Bounds on the addition energy of a 12-site piece of the triangular lattice in the Hubbard model

The sites, with one orbital each, lie on a triangular grid:

 1   2   3   4
       5   6   7   8
                 9  10  11
                      12

The 18 nearest-neighbour bonds are 1–2–3–4, 5–6–…–12, 2–5, 3–5, 3–6, 4–6, 4–7, 7–9, 8–10 and 10–12. The Hamiltonian is H = −t Σ hᵢⱼ + U Σ nᵢ↑nᵢ↓, where hᵢⱼ = Σσ (c†ᵢσ cⱼσ + h.c.) hops along a bond. Here t = 1 and U = 2, so energies are in units of t.

E(N) is the lowest energy of this finite lattice model with N electrons and any spin. We bound Δ = E(15) + E(13) − 2E(14).

Bounds are rounded outwards (lower ones down, upper ones up). Differences and percentages come from the printed numbers.

The one-electron levels are −3.3638, −2.7225, −1.6903, −1.0253, −0.1643, 0.5327, 1 (three times), 1.5418, 1.7189 and 2.1729, so 14 free electrons leave an open shell, with two in the three orbitals at 1.

energy | N = 13 | N = 14 | N = 15 | second difference
free electrons | −15.8670 | −14.8670 | −13.8670 | 0.0000
least interaction energy | 2 | 4 | 6 | 0
best determinant found (upper bounds) | −8.962 | −7.226 | −5.197 | 0.293
Lanczos vector (upper bounds) | −9.670 | −7.803 | −5.634 | 0.302

The Lanczos vectors have spins 1/2, 0 and 1/2. To prove Δ > 0, lower bounds on E(13) and E(15) must add up to more than 2×(−7.803) = −15.606. For each N we minimize ⟨H⟩ over moments for which ⟨A†B⟩ is a positive semidefinite matrix and ⟨A†(Σnᵢ − N)⟩ = 0, averaging over the four permutations of the sites that preserve H, and verify the dual solution in interval arithmetic. For N = 13 and 15 every multiplet has a member with total Sᶻ = ½, so that is fixed too. Rung 0 draws A and B from 1, cᵢσ, nᵢ, nᵢ↑nᵢ↓, cᵢ↑cᵢ↓ and the spins Sᵢ, and each later rung adds a family, all together with adjoints, spin-rotated images and i ↔ j.

rung | added | most moments | seconds | E(13) ≥ | E(14) ≥ | E(15) ≥ | Δ ≥ | Δ ≤
0 | – | 635 | 0.5 | −13.833 | −10.868 | −7.868 | −6.095 | 6.432
1 | nᵢ↓cᵢ↑ on the 12 sites | 913 | 1.0 | −10.751 | −8.786 | −6.475 | −1.620 | 2.268
2 | Sᶻᵢcⱼ↑ + S⁻ᵢcⱼ↓ on the 18 bonds | 2575 | 14 | −9.971 | −8.066 | −5.882 | −0.247 | 0.828

No rung decides the sign of Δ, which the trial states put at 0.302. The last brackets on the three energies are 0.301, 0.263 and 0.248 wide, which makes that on Δ 1.075 wide, or 356% of the trial states' |Δ|.

Rung 2 gives these bounds when it is told less about the sector.

rung 2 with | E(13) ≥ | E(14) ≥ | E(15) ≥ | Δ ≥ | Δ ≤
no condition on Sᶻ | −9.986 | −8.066 | −5.887 | −0.267 | 0.828
only ⟨Σnᵢ⟩ = N | −9.986 | −8.066 | −5.887 | −0.267 | 0.828

These are some of the last rung's uncertified moments, with the symmetry-averaged trial states' in brackets.

moment | N = 13 | N = 14 | N = 15
⟨n₁⟩ | 1.179 (1.199) | 1.257 (1.232) | 1.438 (1.433)
⟨n₂⟩ | 1.056 (1.045) | 1.101 (1.060) | 1.201 (1.188)
⟨n₃⟩ | 1.084 (1.133) | 1.140 (1.157) | 1.192 (1.200)
⟨n₄⟩ | 1.173 (1.224) | 1.220 (1.229) | 1.245 (1.242)
⟨n₅⟩ | 1.161 (1.206) | 1.207 (1.213) | 1.250 (1.246)
⟨n₆⟩ | 1.027 (1.015) | 1.107 (1.055) | 1.208 (1.209)
⟨n₇⟩ | 1.083 (1.101) | 1.137 (1.095) | 1.226 (1.231)
Σ⟨nᵢ↑nᵢ↓⟩ | 2.461 (2.688) | 3.033 (3.182) | 3.723 (3.839)

Around other electron numbers, rung 2 gives:

N | E(N) ≥ | E(N) ≤ | Δ ≥ | trial Δ | Δ ≤
10 | −14.439 | −14.276 | – | – | –
11 | −13.179 | −12.949 | −0.231 | 0.223 | 0.683
12 | −11.690 | −11.399 | −0.352 | 0.179 | 0.761
13 | −9.971 | −9.670 | −0.416 | 0.138 | 0.740
14 | −8.066 | −7.803 | −0.247 | 0.302 | 0.828
15 | −5.882 | −5.634 | −0.160 | 0.321 | 0.817
16 | −3.362 | −3.144 | −0.160 | 0.304 | 0.740
17 | −0.566 | −0.350 | −0.309 | 0.141 | 0.573
18 | 2.353 | 2.585 | – | – | –